Exactly solvable pieces for the spin-1 Heisenberg model on the anisotropic triangular lattice, J = (1, 1/3)

Spins 1 sit on the infinite anisotropic triangular lattice. Its 2D cell has one site (A), and A(0,1) is A shifted by (0,1) cells. Each cell's three bonds form two symmetry classes:
class 1, J₁ = 1: A–A(0,1), A–A(1,−1) (making a connected net)
class 2, J₂ = 1/3: A–A(1,0) (making chains)
H = Σ J Sᵢ·Sⱼ counts each bond once, with ħ = 1. Bound the ground-state energy per site, e.

Decimal bounds are rounded outwards (lower ones down, upper ones up). Gaps and percentages come from the printed numbers.

Let cₖ be the mean of ⟨S·S⟩ over class k. The classes have 2 and 1 bonds per site, so e = 2c₁ + (1/3)c₂. An operator inequality on a small piece, averaged over its symmetry copies, constrains c₁ and c₂ in any state. Minimizing e under such constraints gives a lower bound. A piece's sites are numbered as listed, and a sum of spins shares its letter with its quantum number.

Single bonds allow −2 ≤ c₁, c₂ ≤ 1, so e ≥ −14/3, with the optimum c = (−2, −2).

Stars.
(a) On the four-arm star {A, A(0,1), A(0,−1), A(1,−1), A(−1,1)}, K = S₂+S₃+S₄+S₅ and T = S₁+K give S₁·K = (1/2)T(T+1) − (1/2)K(K+1) − 1, with minimum −5 at (K, T) = (4, 3) (next −4 at (3, 2), then −3 at (2, 1)). Its four bonds of class 1 give 4c₁ ≥ −5, which the last optimum's −8 violates.
(b) On the six-arm star {A, A(1,0), A(−1,0), A(0,1), A(0,−1), A(1,−1), A(−1,1)}, K = S₂+…+S₇ and T = S₁+K give S₁·K = (1/2)T(T+1) − (1/2)K(K+1) − 1, with minimum −7 at (K, T) = (6, 5) (next −6 at (5, 4), then −5 at (4, 3)). Its bonds 1–4, 1–5, 1–6, 1–7 (class 1) and 1–2, 1–3 (class 2) give 4c₁ + 2c₂ ≥ −7, which the last optimum's −12 violates.
By (a) and (b), e = (1/3)(4c₁) + (1/6)(4c₁ + 2c₂) ≥ −5/3 − 7/6 = −17/6, now at c = (−5/4, −1).

Simplices.
(c) On the triangle {A, A(1,0), A(0,1)}, T = S₁+S₂+S₃ gives S₁·S₂ + S₁·S₃ + S₂·S₃ = (1/2)T(T+1) − 3, with minimum −3 at T = 0 (next −2 at 1, then 0 at 2). Its bonds 1–3, 2–3 (class 1) and 1–2 (class 2) give 2c₁ + c₂ ≥ −3, which the last optimum's −7/2 violates.
By (a) and (c), e = (1/3)(4c₁) + (1/3)(2c₁ + c₂) ≥ −5/3 − 1 = −8/3, now at c = (−5/4, −1/2).

Complete multipartite pieces.
(d) On the square {A, A(1,0), A(0,1), A(1,−1)} (opposite corners first), K = S₁+S₂, L = S₃+S₄ and T = K+L give K·L = (1/2)T(T+1) − (1/2)L(L+1) − (1/2)K(K+1), with minimum −6 at (K, L, T) = (2, 2, 0) (next −5 at (2, 2, 1)). Its four bonds of class 1 give 4c₁ ≥ −6, which the last optimum's −5 satisfies.
They gain nothing, as c = (−5/4, −1/2) still satisfies both inequalities kept for these pieces. The other is 2c₁ + 2c₂ ≥ −6, from equal weights on the square {A, A(0,1), A(1,0), A(−1,1)} (opposite corners first).

Pieces with weighted inner bonds.
(e) On the bow tie {A, A(0,1), A(−1,1), A(0,−1), A(1,−1)}, K = S₂+S₃, L = S₄+S₅, M = K+L and T = S₁+M give 2S₁·M + S₄·S₅ + S₂·S₃ = T(T+1) − M(M+1) + (1/2)L(L+1) + (1/2)K(K+1) − 6, with minimum −8 at (K, L, M, T) = (1, 1, 2, 1), (1, 2, 3, 2) and (2, 2, 4, 3) (next −7 at (0, 1, 1, 0) and (0, 2, 2, 1)), up to swapping like groups of sites. Its bonds 1–2, 1–3, 1–4, 1–5 (class 1) and 2–3, 4–5 (class 2), counted with their weights, give 8c₁ + 2c₂ ≥ −8, which the last optimum's −11 violates.
By c₂ ≤ 1 and (e), e = (1/6)(−c₂) + (1/4)(8c₁ + 2c₂) ≥ −1/6 − 2 = −13/6, now at c = (−5/4, 1).

Trial states give upper bounds.
Put A up, reversing with each step along the second axis. Then 2 of 2 and 0 of 1 bonds are antiparallel, so c = (−1, 1) and e ≤ −5/3 < −1.6666.
On each antiparallel bond, with i up and j down, now apply exp(−2iθ SˣᵢSʸⱼ), and write s = sin θ, u = cos θ. These gates commute, and a partner of spin S shortens a site's mean spin by u^(2S). Summing 2S over a site's partners gives m = 8. With g = uᵐ⁻¹, a gated bond's ⟨S·S⟩ is multiplied by gᵢgⱼ + s(gᵢ + gⱼ), and any other's by u^(2S) for each partner that its ends don't share:
  c₁ = −u¹⁴ − 2su⁷
  c₂ = u⁸
At s = 0.14, c ≈ (−1.13187, 0.92387) and e ≤ −1.9557.
Or isolate the braced square {A(0,1), A(1,−1), A, A(1,0)}, repeated by (2,−2) and (1,1). Rotation-averaged ground states make all other bonds vanish. On {A(0,1), A(1,−1), A, A(1,0)}, K = S₁+S₂, L = S₃+S₄ and T = K+L give K·L + (1/3)S₃·S₄ = (1/2)T(T+1) − (1/3)L(L+1) − (1/2)K(K+1) − 2/3, with minimum −17/3 at (K, L, T) = (2, 2, 0). So e ≤ (−17/3)/4 = −17/12 < −1.4166.

Each row keeps the pieces above it, except in the last column. Gaps run from the exact fractions above to the −1.9557 of the gated state, relative to its magnitude.
pieces added | inequalities kept for these pieces (the strongest for each left side) | e ≥ | gap | e ≥ from these and single bonds
single bonds | 4 | −4.6667 | 139% | −4.6667
stars | 6 | −2.8334 | 45% | −2.8334
simplices | 1 | −2.6667 | 36% | −3.6667
complete multipartite pieces | 2 | −2.6667 | 36% | −3.5000
pieces with weighted inner bonds | 36 | −2.1667 | 11% | −2.1667
The last column also rests on:
  for simplices, e = (4/3)c₁ + (1/3)(2c₁ + c₂) ≥ −8/3 − 1 = −11/3
  for complete multipartite pieces, e = (5/12)(4c₁) + (1/6)(2c₁ + 2c₂) ≥ −5/2 − 1 = −7/2
Of the inequalities kept in all rows together, 39 aren't printed above, as no bound in the table needs them.

So −2.1667 ≤ e ≤ −1.9557. The gated state leaves slack 0.0761 in c₂ ≤ 1 and 0.7928 in (e). Multiplied by 1/6 and 1/4, that is 6% and 94% of the gap of 0.2110. With e ≤ −1.9557, single bonds and the lettered inequalities force −1.250 ≤ c₁ ≤ −0.933; c₂ ≥ −0.266.

Varying J₂ alone also uses:
  4c₁ + 4c₂ ≥ −7, from weights 1 (1–2, 1–3, 1–4, 1–5, 1–6, 1–7, 4–5, 6–7) on the 7-site piece {A, A(1,0), A(−1,0), A(0,1), A(−1,1), A(0,−1), A(1,−1)}
  10c₁ + 5c₂ ≥ −11, from weights 2 (1–2, 1–3, 1–4, 1–5, 1–6, 1–7) and 1 (2–3, 4–5, 6–7) on the three-triangle windmill {A, A(1,0), A(0,1), A(−1,0), A(−1,1), A(0,−1), A(1,−1)}
  12c₁ + 4c₂ ≥ −12, from weights 2 (1–2, 1–3, 1–4, 1–5, 1–6, 1–7) and 1 (2–3, 2–4, 5–6, 5–7) on the 7-site piece {A, A(1,0), A(0,1), A(1,−1), A(−1,0), A(0,−1), A(−1,1)}
  10c₁ + 6c₂ ≥ −12, from weights 2 (1–2, 1–3, 1–4, 1–5, 1–6, 1–7, 6–7) and 1 (2–3, 4–5) on the three-triangle windmill {A, A(1,0), A(0,1), A(−1,0), A(−1,1), A(0,−1), A(1,−1)}
The bound is then a broken line:
J₂ | optimal c | e ≥
0 to 1/2 | (−5/4, 1) | −5/2 + J₂
1/2 to 2/3 | (−1, 0) | −2
2/3 to 1 | (−4/5, −3/5) | −8/5 − (3/5)J₂
1 to 6/5 | (−3/5, −1) | −6/5 − J₂
6/5 to 2 | (−3/8, −11/8) | −3/4 − (11/8)J₂